A one-dimensional cluster A₃B₂ with contact forces

The real line holds three bosons A of mass 5 and two bosons B of mass 1. H = Σpᵢ²/2mᵢ + Σgᵢⱼδ(xᵢ − xⱼ) over ten pairs (ħ = 1), where g(AA) = −2, g(AB) = −3 and g(BB) = 1. Is A₃B₂ stable, and where is the bottom E of its spectrum?

Decimal bounds, including those on the margin of stability, are rounded outwards (lower ones down, upper ones up). Percentages come from the printed bounds.

A pair of reduced mass μ has the cusp exp(−κ|x|), with κ = −μg: κ(AA) = 2 × 5/2 = 5, κ(AB) = 3 × 5/6 = 5/2 and κ(BB) = −1 × 1/2 = −1/2. So A₂ is bound at −½ × 5 × 2 = −5 and AB is bound at −½ × 5/2 × 3 = −15/4.

Hall–Post: the internal kinetic energy is the sum of the pairs' relative ones with weights (mᵢ + mⱼ)/17, and each weight divides that pair's energy. Dropping the BB repulsion leaves E ≥ −3 × 5/(10/17) − 6 × (15/4)/(6/17) = −357/4 = −89.2500.

Barta: E is at least the least Hψ/ψ of any positive ψ. The product ψ of the ten cusps cancels every δ, and decays in each gap at the rate a = Σκ of the pairs spanning it. With vᵢ = −∂ᵢ ln ψ/mᵢ, the six orderings up to reflection have
ordering | a | v | Hψ/ψ = −Σ½mv² | probability, rounded to sum to 1
AAABB | 15, 20, 15, 7 | −3, −1, 1, 8, 7 | −45/2 − 5/2 − 5/2 − 32 − 49/2 = −84 | 0.2134
AABAB | 15, 20, 17, 7 | −3, −1, 3, 2, 7 | −45/2 − 5/2 − 9/2 − 10 − 49/2 = −64 | 0.1883
AABBA | 15, 20, 17, 15 | −3, −1, 3, 2, 3 | −45/2 − 5/2 − 9/2 − 2 − 45/2 = −54 | 0.0878
ABAAB | 15, 17, 17, 7 | −3, −2, 0, 2, 7 | −45/2 − 2 − 10 − 49/2 = −59 | 0.2215
ABABA | 15, 17, 17, 15 | −3, −2, 0, 2, 3 | −45/2 − 2 − 2 − 45/2 = −49 | 0.0517
BAAAB | 7, 17, 17, 7 | −7, −2, 0, 2, 7 | −49/2 − 10 − 10 − 49/2 = −69 | 0.2373
The least value, in AAABB, proves E ≥ −84. The probabilities go as 1/Πa, halved for ABABA and BAAAB with no separate mirror image, and averaging with their unrounded values gives E ≤ −632314/9481 ≤ −66.6927.

The v need not be a gradient. Squaring ∂ᵢ + mᵢvᵢ proves E ≥ −max Σ½mv² whenever the separation speeds of two neighbours, before and after their exchange, add up to at least −2g: 4 for AA, 6 for AB and −2 for BB. The optimum rounds to this, with v reversed and negated in mirror images.
ordering | v | Σ½mv²
AAABB | −2.86, −0.86, 1.14, 6.96, 5.96 | 67.5286
AABAB | −3.13, −1.13, 2.3, 2.48, 6.61 | 67.55155
AABBA | −3.24, −1.24, 2.72, 1.72, 3.59 | 67.48665
ABAAB | −3.42, −2.31, 0.26, 2.26, 6.73 | 67.4935
ABABA | −3.57, −2.04, 0, 2.04, 3.57 | 67.8861
BAAAB | −6.89, −2, 0, 2, 6.89 | 67.4721
In AAABB, for instance, AA has 2 × 2 = 4, AB has 5.82 + 0.18 = 6 with AABAB and BB has 2 × (−1) = −2. Hence E ≥ −67.8861.

For an upper bound, let the rate in a gap depend freely on the two groups that it separates: a = 15.7 for A–A₂B₂, 6.7 for B–A₃B, 20.2 for A₂–AB₂, 17.7 for AB–A₂B and 13.8 for B₂–A₃.
ordering | probability | v | Σ½mv² | contacts Σga
AAABB | 0.2362 | −3.14, −0.9, 1.28, 7.1, 6.7 | 78.42 | −31.4 − 40.4 − 41.4 + 6.7 = −106.5
AABAB | 0.1841 | −3.14, −0.9, 2.5, 2.2, 6.7 | 64.34 | −31.4 − 60.6 − 53.1 − 20.1 = −165.2
AABBA | 0.0786 | −3.14, −0.9, 2.5, 2, 3.14 | 56.45 | −31.4 − 60.6 + 17.7 − 47.1 = −121.4
ABAAB | 0.2101 | −3.14, −2, 0, 2.2, 6.7 | 61.19 | −47.1 − 53.1 − 35.4 − 20.1 = −155.7
ABABA | 0.0448 | −3.14, −2, 0, 2, 3.14 | 53.30 | −47.1 − 53.1 − 53.1 − 47.1 = −200.4
BAAAB | 0.2462 | −6.7, −2.2, 0, 2.2, 6.7 | 69.09 | −20.1 − 35.4 − 35.4 − 20.1 = −111
The unrounded entries give E ≤ −67.0757, and sums of 3, 8 and 24 such functions, with identical particles told apart and then symmetrized, give −67.1395, −67.2081 and −67.2368 (4.1 s).

Against E ≤ −67.2368, relative gaps are 33% for Hall–Post, 25% for Barta and 0.42% for the unrounded v, whose bound is −67.5225 (10 ms). Dropping the BB repulsion lowers that to −70.592. Uncertified, the optimum's multipliers (and the trial state) give probability 0.267 (0.249) to AAABB, 0.247 (0.242) to BAAAB and 0.200 (0.209) to ABAAB, the trial state's three likeliest orderings, while ⟨δ⟩ is 8.22 (8.31) for AA, 4.92 (4.86) for AB and 2.91 (2.94) for BB.

The same bound on the fragments gives thresholds of at least −44.8581 for B + A₃B, at least −27.4425 for A + A₂B₂, at least −20.8172 for AB + A₂B, −20 for B₂ + A₃ and at least −11.4826 for A₂ + AB₂. So A₃B₂ is stable, by at least 22.3787, or about 33% of |E|.